NH⁷⁺ at a bond length of 0.6: bounding the electron's mean position along the axis from both sides by a moment bootstrap

An electron moves around two fixed nuclei on the z axis: A, of charge 7, at z = −0.3, and B, of charge 1, at z = 0.3. Its distances are a from A and b from B. E is the ground-state energy. In atomic units, without the constant Coulomb energy between A and B,
  H = −∇²/2 + V, with V = −7/a − 1/b.
Take it as known from a trial state that E ≤ −26.1733. The trial state's other means are not bounds, however. The task is to bound the electron's mean position along the axis in the exact state, without a basis set.

Use the prolate spheroidal coordinates λ = 5(a + b)/3 and μ = 5(a − b)/3, and let p = λ² − μ², so that λ ≥ 1, −1 ≤ μ ≤ 1 and V = 20μ/p − 80λ/(3p). The lowest state is unique and has no nodes, so it is a function of λ and μ. With Δ = ∇²,
  |∇λ|² = 100(λ² − 1)/(9p), |∇μ|² = 100(1 − μ²)/(9p), ∇λ·∇μ = 0, Δλ = 200λ/(9p), Δμ = −200μ/(9p).
The quantity to bound is the mean of O = 3λμ/10. In the trial state, which comes from a large variational calculation, this mean is about −0.295 (computed).

Let ψ be the lowest state, ⟨X⟩ the mean of X with weight |ψ|², and g = ∇ ln ψ. For any function f, ⟨f(H − E)⟩ = 0, which after integrating by parts reads
  ⟨f|g|²/2 + f(V − E) − Δf/4⟩ = 0.
For any vector field Y, integrating by parts gives
  ⟨Y·g + div Y/2⟩ = 0,
where div(h∇v) = ∇h·∇v + hΔv. Here Y and ∇f must stay bounded near the charges, have no jumps, and grow at most like a power, so that no boundary term is left. The bootstrap keeps a few of these identities, forgets that they come from a wave function, and allows any probability distribution of the configuration and of g that satisfies them. The bound is the most extreme mean of any allowed distribution. An identity that this distribution already satisfies can't improve it alone. One that it violates may not either, if other distributions tie with it. To prove a bound, add the identities with multipliers, so that f and Y become sums. Completing the square in g gives
  ⟨f(V − E) − Δf/4 + div Y/2 − |Y|²/(2f)⟩ ≤ 0, provided that f ≥ 0.
As f ≥ 0, this stays true with E raised to −26.1733. Call the function in these brackets U. Then if O + U ≥ C everywhere, ⟨O⟩ ≥ C, and if O − U ≤ C everywhere, ⟨O⟩ ≤ C. “Proved” means that this was verified rigorously for all configurations by Bernstein subdivision. Proved bounds are rounded outwards. Limits are for ε → 0⁺, and a vanishing probability can still add to a mean that is large there. The distributions are rounded, so they meet even the kept identities only to within about 3% of their terms.

Each round scans a list of 26 simple identities for single additions, taking each f with its matching Y. It also looks for groups, by adding all the identities up to some degree and, if they gain, dropping the least useful in turn. It sets aside additions that gain too little, are numerically doubtful, or would bring more than 6 new identities or 14 in all. Of the rest it keeps the one with the largest estimate of ln(old gap/new gap)/(n + 1), even if another has a better bound. Here n is the number of identities added, and the gap is to the trial state's mean of O. Any other additions shown are picked afterwards, and only if their bounds are worse and don't nearly tie. The tests on the distributions also come afterwards, and play no part in the choice.

First the lower bound. Start with (1) and (2):
  (1) f = 1: ⟨|g|²⟩/2 + 20⟨μ/p⟩ − 80⟨λ/p⟩/3 − E = 0.
  (2) Y = ∇λ: ⟨∇λ·g⟩ + 100⟨λ/p⟩/9 = 0.
No bound is found with these alone, so the search first adds (3):
  (3) f = λ: ⟨λ|g|²⟩/2 − 50⟨λ/p⟩/9 − 80⟨λ²/p⟩/3 + 20⟨λμ/p⟩ − E⟨λ⟩ = 0.
With f = 0.0115λ − 0.0106 and Y = 0.013∇λ, ⟨O⟩ ≥ −0.81 is proved.
The allowed distribution with the smallest ⟨O⟩ is about this one (computed), which no wave function has:
  probability 1 at λ = 1.07, μ = −1 (on the axis, 0.021 from A), with g = −7.62∇λ
  probability 1.6ε at λ = 1/ε + 1, μ = −1 (far away, on the axis, on the side of A), with g = 0

Round 1. Some of the candidate identities, tested on this distribution with E = −26.1733:
  (4) Y = λ²∇μ: ⟨λ²∇μ·g⟩ − 100⟨λ²μ/p⟩/9 = 0.
    Here the left side is 0 + 87.8 ≈ 87.8.
  (5) Y = λ∇μ: ⟨λ∇μ·g⟩ − 100⟨λμ/p⟩/9 = 0.
    Here the left side is 0 + 82.0 ≈ 82.0.
  (6) f = μ: ⟨μ|g|²⟩/2 + 50⟨μ/p⟩/9 − 80⟨λμ/p⟩/3 + 20⟨μ²/p⟩ − E⟨μ⟩ = 0.
    Here the left side is −323 − 38 + 197 + 138 − 26 ≈ −52.
  (7) Y = μ∇λ: ⟨μ∇λ·g⟩ + 100⟨λμ/p⟩/9 = 0.
    Here the left side is 84.7 − 82.0 ≈ 2.7.
Adding identities to those kept so far would give (computed):
  (4): ⟨O⟩ ≥ −0.43
  (5): ⟨O⟩ ≥ −0.48
  (6) and (7): ⟨O⟩ ≥ −0.78
Keep (4). With f = 0.012λ − 0.003 and Y = 0.0316∇λ + 0.02λ²∇μ, ⟨O⟩ ≥ −0.433 is proved.

Round 2. Some of the candidate identities:
  (8) Y = λμ²∇λ: ⟨λμ²∇λ·g⟩ + 50⟨λ²μ²/p⟩/3 − 50⟨μ²/p⟩/9 = 0.
  (9) f = λμ²: ⟨λμ²|g|²⟩/2 − 50⟨λ/p⟩/9 + 100⟨λμ²/p⟩/9 − 80⟨λ²μ²/p⟩/3 + 20⟨λμ³/p⟩ − E⟨λμ²⟩ = 0.
  (10) Y = μ∇μ: ⟨μ∇μ·g⟩ + 50⟨1/p⟩/9 − 50⟨μ²/p⟩/3 = 0.
Adding identities to those kept so far would give (computed):
  (6) and (7): ⟨O⟩ ≥ −0.392
  (8) and (9): ⟨O⟩ ≥ −0.358
  (10): ⟨O⟩ ≥ −0.404
  (7): ⟨O⟩ ≥ −0.399
Keep (8) and (9). Leaving one of them out would give, for example (computed):
  (8) alone: ⟨O⟩ ≥ −0.382
  (9) alone: ⟨O⟩ ≥ −0.401
With f = −0.0038 + 0.0136λ + 0.003λμ² and Y = (0.017 + 0.02λμ²)∇λ + 0.024λ²∇μ, ⟨O⟩ ≥ −0.359 is proved.

Round 3. Some of the candidate identities:
  (11) Y = ∇μ: ⟨∇μ·g⟩ − 100⟨μ/p⟩/9 = 0.
  (12) Y = μ²∇μ: ⟨μ²∇μ·g⟩ + 100⟨μ/p⟩/9 − 200⟨μ³/p⟩/9 = 0.
Adding identities to those kept so far would give (computed):
  (7): ⟨O⟩ ≥ −0.353
  (11): no gain (meaning under about 1% of what is left to gain)
  (12): ⟨O⟩ ≥ −0.327
  (10): ⟨O⟩ ≥ −0.339
Keep (12). With f = −0.0026 + 0.0049λ + 0.0143λμ² and Y = (0.0115 + 0.026λμ²)∇λ + (0.009λ² + 0.02μ²)∇μ, ⟨O⟩ ≥ −0.329 is proved.

Round 4. Some of the candidate identities:
  (13) f = λ²: ⟨λ²|g|²⟩/2 + 50⟨1/p⟩/9 − 50⟨λ²/p⟩/3 − 80⟨λ³/p⟩/3 + 20⟨λ²μ/p⟩ − E⟨λ²⟩ = 0.
  (14) Y = λ²∇λ: ⟨λ²∇λ·g⟩ + 200⟨λ³/p⟩/9 − 100⟨λ/p⟩/9 = 0.
  (15) Y = λ∇λ: ⟨λ∇λ·g⟩ + 50⟨λ²/p⟩/3 − 50⟨1/p⟩/9 = 0.
Adding identities to those kept so far would give (computed):
  (6) and (7): ⟨O⟩ ≥ −0.324
  (13) and (14): ⟨O⟩ ≥ −0.317
  (15): ⟨O⟩ ≥ −0.324
  (11): ⟨O⟩ ≥ −0.326
Keep (13) and (14). Leaving one of them out would give, for example (computed):
  (13) alone: ⟨O⟩ ≥ −0.321
With f = −0.00079 + 0.0021λ + 0.0029λ² + 0.0114λμ² and Y = (0.00982 + 0.006λ² + 0.02λμ²)∇λ + (0.0132λ² + 0.015μ²)∇μ, ⟨O⟩ ≥ −0.319 is proved.

Now the upper bound. Start with (1) and (2).
No bound is found with these alone, so the search first adds (3).
With f = 0.013λ − 0.01 and Y = 0.02∇λ, ⟨O⟩ ≤ 0.41 is proved.

Round 1. Adding identities to those kept so far would give (computed):
  (10): ⟨O⟩ ≤ −0.01
  (11): no gain
  (7): ⟨O⟩ ≤ 0.35
Keep (10). With f = 0.003 + 0.018λ and Y = 0.06∇λ − 0.05μ∇μ, ⟨O⟩ ≤ 0 is proved.
The allowed distribution with the largest ⟨O⟩ is about this one (computed), which no wave function has:
  probability 0.66 at λ = 1.16, μ = −0.8 (0.11 from A), with g = −2.51∇λ − 1.68∇μ
  probability 0.19 at λ = 1.7, μ = 0.7 (0.30 from B), with g = −1.79∇λ + 1.04∇μ
  probability 0.15 at λ = 2.2, μ = 1 (on the axis, 0.36 from B), with g = −1.41∇λ + 1.17∇μ

Round 2. Some of the candidate identities, tested on this distribution with E = −26.1733:
  (16) f = λμ: ⟨λμ|g|²⟩/2 + 20⟨λμ²/p⟩ − 80⟨λ²μ/p⟩/3 − E⟨λμ⟩ = 0.
    Here the left side is −8.3 + 16.9 + 17.5 − 1.5 ≈ 24.6.
  (17) Y = λμ∇λ: ⟨λμ∇λ·g⟩ + 50⟨λ²μ/p⟩/3 − 50⟨μ/p⟩/9 = 0.
    Here the left side is −0.3 − 11.0 + 3.6 ≈ −7.7.
  (11) as above.
    Here the left side is −5.82 + 7.26 ≈ 1.44.
  (7) as above.
    Here the left side is 2.78 − 7.64 ≈ −4.86.
  (15) as above.
    Here the left side is −20.7 + 27.9 − 5.9 ≈ 1.3.
  (6) as above.
    Here the left side is −9.6 − 3.6 + 18.3 + 13.5 − 6.4 ≈ 12.2.
Adding identities to those kept so far would give (computed):
  (16) and (17): ⟨O⟩ ≤ −0.166
  (11): ⟨O⟩ ≤ −0.023
  (17): ⟨O⟩ ≤ −0.077
  (7): ⟨O⟩ ≤ −0.065
  (15): ⟨O⟩ ≤ −0.038
  (6) and (7): ⟨O⟩ ≤ −0.080
Keep (16) and (17). With f = 0.01 + 0.0081λ + 0.008λμ and Y = (0.031 − 0.002λμ)∇λ − 0.02μ∇μ, ⟨O⟩ ≤ −0.16 is proved.

Round 3. Some of the candidate identities:
  (18) Y = μ²∇λ: ⟨μ²∇λ·g⟩ + 100⟨λμ²/p⟩/9 = 0.
Adding identities to those kept so far would give (computed):
  (18): no gain
  (5): ⟨O⟩ ≤ −0.193
  (5) and (15): ⟨O⟩ ≤ −0.230
  (11): ⟨O⟩ ≤ −0.208
  (15): ⟨O⟩ ≤ −0.177
Keep (5) and (15). With f = 0.0069 + 0.0245λ + 0.0152λμ and Y = (0.018 + 0.05λ + 0.02λμ)∇λ + (0.04λ + 0.007μ)∇μ, ⟨O⟩ ≤ −0.227 is proved.
The allowed distribution with the largest ⟨O⟩ is about this one (computed), which no wave function has:
  probability 0.626 at λ = 1.18, μ = −0.81 (0.11 from A), with g = −2.72∇λ − 1.95∇μ
  probability 0.26 at λ = 1.21, μ = −0.81 (0.12 from A), with g = −2.72∇λ − 1.97∇μ
  probability 0.11 at λ = 1.45, μ = 1 (on the axis, 0.14 from B), with g = −1.85∇λ − 1.01∇μ
  probability 0.004 at λ = 20, μ = −1 (on the axis, 5.7 from A), with g = −3.2∇λ − 4.11∇μ

Round 4. Some of the candidate identities, tested on this distribution with E = −26.1733:
  (11) as above.
    Here the left side is −8.76 + 9.44 ≈ 0.68.
  (19) Y = λμ∇μ: ⟨λμ∇μ·g⟩ + 50⟨λ/p⟩/9 − 50⟨λμ²/p⟩/3 = 0.
    Here the left side is 8.4 + 8.5 − 17.6 ≈ −0.7.
  (6) as above.
    Here the left side is −21.2 − 4.7 + 26.2 + 17.4 − 16.0 ≈ 1.7.
  (7) as above.
    Here the left side is 9.7 − 10.9 ≈ −1.2.
  (12) as above.
    Here the left side is −5.7 − 9.4 + 11.6 ≈ −3.5.
Adding identities to those kept so far would give (computed):
  (11): ⟨O⟩ ≤ −0.235
  (19): ⟨O⟩ ≤ −0.231
  (6) and (7): ⟨O⟩ ≤ −0.241
  (12): ⟨O⟩ ≤ −0.250
Keep (12). With f = 0.00497 + 0.0246λ + 0.0135λμ and Y = (0.0138 + 0.05λ + 0.016λμ)∇λ + (0.04λ + 0.001μ − 0.007μ²)∇μ, ⟨O⟩ ≤ −0.249 is proved.

Together, −0.319 ≤ ⟨O⟩ ≤ −0.249.